Young-diagram inequalities for an SU(3) strip with four sites, one square and four hexagons per cell

For each n ∈ ℤ, the sites aₙ, bₙ, cₙ and dₙ have three states (colours), P swaps two sites, and

H = Σₙ [P(aₙ, bₙ) + P(aₙ, dₙ) + P(bₙ, cₙ) + P(cₙ, dₙ) + P(bₙ, aₙ₊₁) + P(dₙ, cₙ₊₁)].

Bound the ground-state energy per cell, e, in exact rationals.

Bounds and percentage ranges are rounded outwards (lower ends down, upper ends up), but values after ≈ are rounded to the nearest. The gap and percentages come from the printed bounds.

Averaged over n, let x = ⟨P(aₙ, bₙ) + P(cₙ, dₙ)⟩/2, y = ⟨P(aₙ, dₙ) + P(bₙ, cₙ)⟩/2 and z = ⟨P(bₙ, aₙ₊₁) + P(dₙ, cₙ₊₁)⟩/2, so that e = 2x + 2y + 2z. A block here is two groups of sites, with one coupling inside each and one between them. The sum P(A) of all swaps in a group equals Σ(column − row) over the boxes of its Young diagram, which has at most three rows and is written by row lengths. The swaps across are P(A; B) = P(A ∪ B) − P(A) − P(B), and α⊗β → γ gives the diagrams of A, B and A ∪ B. A block's lowest level, averaged over its images under the lattice's symmetries, is a linear inequality on the means, and a linear program combines these.

Single bonds give x ≥ −1, y ≥ −1 and z ≥ −1, so e ≥ −2 − 2 − 2 = −6. Such blocks of three gain nothing in x, y and z alone.

Blocks of four sites:
- P(a₁, c₁; b₁, d₁) is least for [11]⊗[2] → [211], at −2 + 1 − 1 = −2, tied with [2]⊗[11] → [211] and [2]⊗[2] → [22], so x + y ≥ −1 (the last optimum had −2).
Then e = 2(x + y) + 2z ≥ −2 − 2 = −4. An optimal point is x = −1, y = 0, z = −1. Such blocks of five or six gain nothing in x, y and z alone.

Bring in the uncoupled p = ⟨P(bₙ, cₙ₊₁) + P(dₙ, aₙ₊₁)⟩/2, q = ⟨P(aₙ, cₙ) + P(bₙ, dₙ)⟩/2, r = ⟨P(aₙ, cₙ₊₁) + P(bₙ, dₙ₊₁) + P(cₙ, aₙ₊₁) + P(dₙ, bₙ₊₁)⟩/4 and t = ⟨P(aₙ, aₙ₊₁) + P(bₙ, bₙ₊₁) + P(cₙ, cₙ₊₁) + P(dₙ, dₙ₊₁)⟩/4, which must cancel in the end:
- P(d₁, d₂, a₃; a₂, b₂, c₂) + 2P(a₂, b₂, c₂) is least for [111]⊗[111] → [222], at (−3 + 3 + 3) + 2×(−3) = −3, tied with four others, so 3x + 3y + 2z + p + 3q + 2r + t ≥ −3.
- 3P(a₁, c₁, a₂; b₁) − P(a₁, c₁, a₂) is least for [21]⊗[1] → [211], at 3(−2 − 0) − 0 = −6, tied with [3]⊗[1] → [31], so 3x + 3y + 3z − q − r − t ≥ −6.
- P(a₁, c₁, a₂, b₂; b₁) is least for [22]⊗[1] → [221], at −2 − 0 = −2, tied with [31]⊗[1] → [311], so x + y + z + t ≥ −2.
- −2P(b₁, a₂; d₁) + P(b₁, a₂) is least for [11]⊗[1] → [21], at −2(0 + 1) + (−1) = −3, tied with [2]⊗[1] → [3], so z − 2p − 2q ≥ −3.
Then e = (1/5)(3x + 3y + 2z + p + 3q + 2r + t) + (2/5)(3x + 3y + 3z − q − r − t) + (1/5)(x + y + z + t) + (1/10)z + (1/10)(z − 2p − 2q) ≥ −3/5 − 12/5 − 2/5 − 1/10 − 3/10 = −19/5 = −3.8. An optimal point is x = −11/20, y = −7/20, z = −1, p = 3/5, q = 2/5, r = 0, t = −1/10.

All two-group blocks of up to six among seven consecutive sites (ordered a₁, b₁, c₁, d₁, a₂, …), with 11 unknowns, give e ≥ −101/27 ≈ −3.7407 from 8 inequalities, a separate certificate that is not printed. The uncoupled p, q, r and t were picked with hindsight, by trying subsets of the means in this program's certificate.

From above, take products of antisymmetrized blocks. A swap is −1 inside one, and between blocks its mean is the chance of equal colours. Periods of 1, 2 and 3 cells were searched.
- Single sites, repeated every cell: give colour 1 to a₁, c₁ and colour 2 to b₁, d₁. Then x = 0, y = 0 and z = 0, so e ≤ 0.
- Pairs, repeated every three cells: antisymmetrize b₁a₂ in colours {1, 2}, d₁c₂ in colours {1, 2}, d₂c₃ in colours {2, 3}, a₃b₃ in colours {1, 2} and d₃c₄ in colours {1, 3}; give colour 3 to a₁, b₂. Then x = (2×0 − 1 + 3×1/4)/6 = −1/24, y = (4×1/4 + 2×0)/6 = 1/6 and z = (−4×1 + 2×0)/6 = −2/3, so e ≤ −13/12 ≈ −1.0833.
- Up to three sites, repeated every three cells: antisymmetrize a₁b₁c₁ in a singlet, d₁c₂d₂ in a singlet, a₂b₂a₃ in a singlet and b₃c₃d₃ in a singlet. Then x = (−4×1 + 2×1/3)/6 = −5/9, y = (−2×1 + 4×1/3)/6 = −1/9 and z = (4×1/3 − 2×1)/6 = −1/9, so e ≤ −14/9 ≈ −1.5556.

Numerically, weighted clusters of 9 sites certify e ≥ −3.203 (0.5 s for the best cluster tried), and a matrix-product state of bond dimension 32 certifies e ≤ −2.819 (5 s). The gap between the rational bounds −101/27 (from all two-group blocks) and −14/9 is 2.19, about 45% of the best upper bound's depth below the infinite-temperature energy of 2. By the numerical bounds, the rational lower bound's own error is 24 to 43% of that gap.

The matrix-product state has x = −0.387, y = −0.377, z = −0.646, p = 0.321, q = 0.607, r = 0.175 and t = 0.175 (uncertified). Its excess over −19/5, which includes its own error, is the sum of each inequality's slack times its multiplier:

inequality | slack | multiplier | product
3x + 3y + 2z + p + 3q + 2r + t ≥ −3 | 2.083 | 1/5 | 0.417
3x + 3y + 3z − q − r − t ≥ −6 | 0.813 | 2/5 | 0.325
x + y + z + t ≥ −2 | 0.765 | 1/5 | 0.153
z ≥ −1 | 0.354 | 1/10 | 0.035
z − 2p − 2q ≥ −3 | 0.498 | 1/10 | 0.050

These products, from the rounded means, add up to 0.980.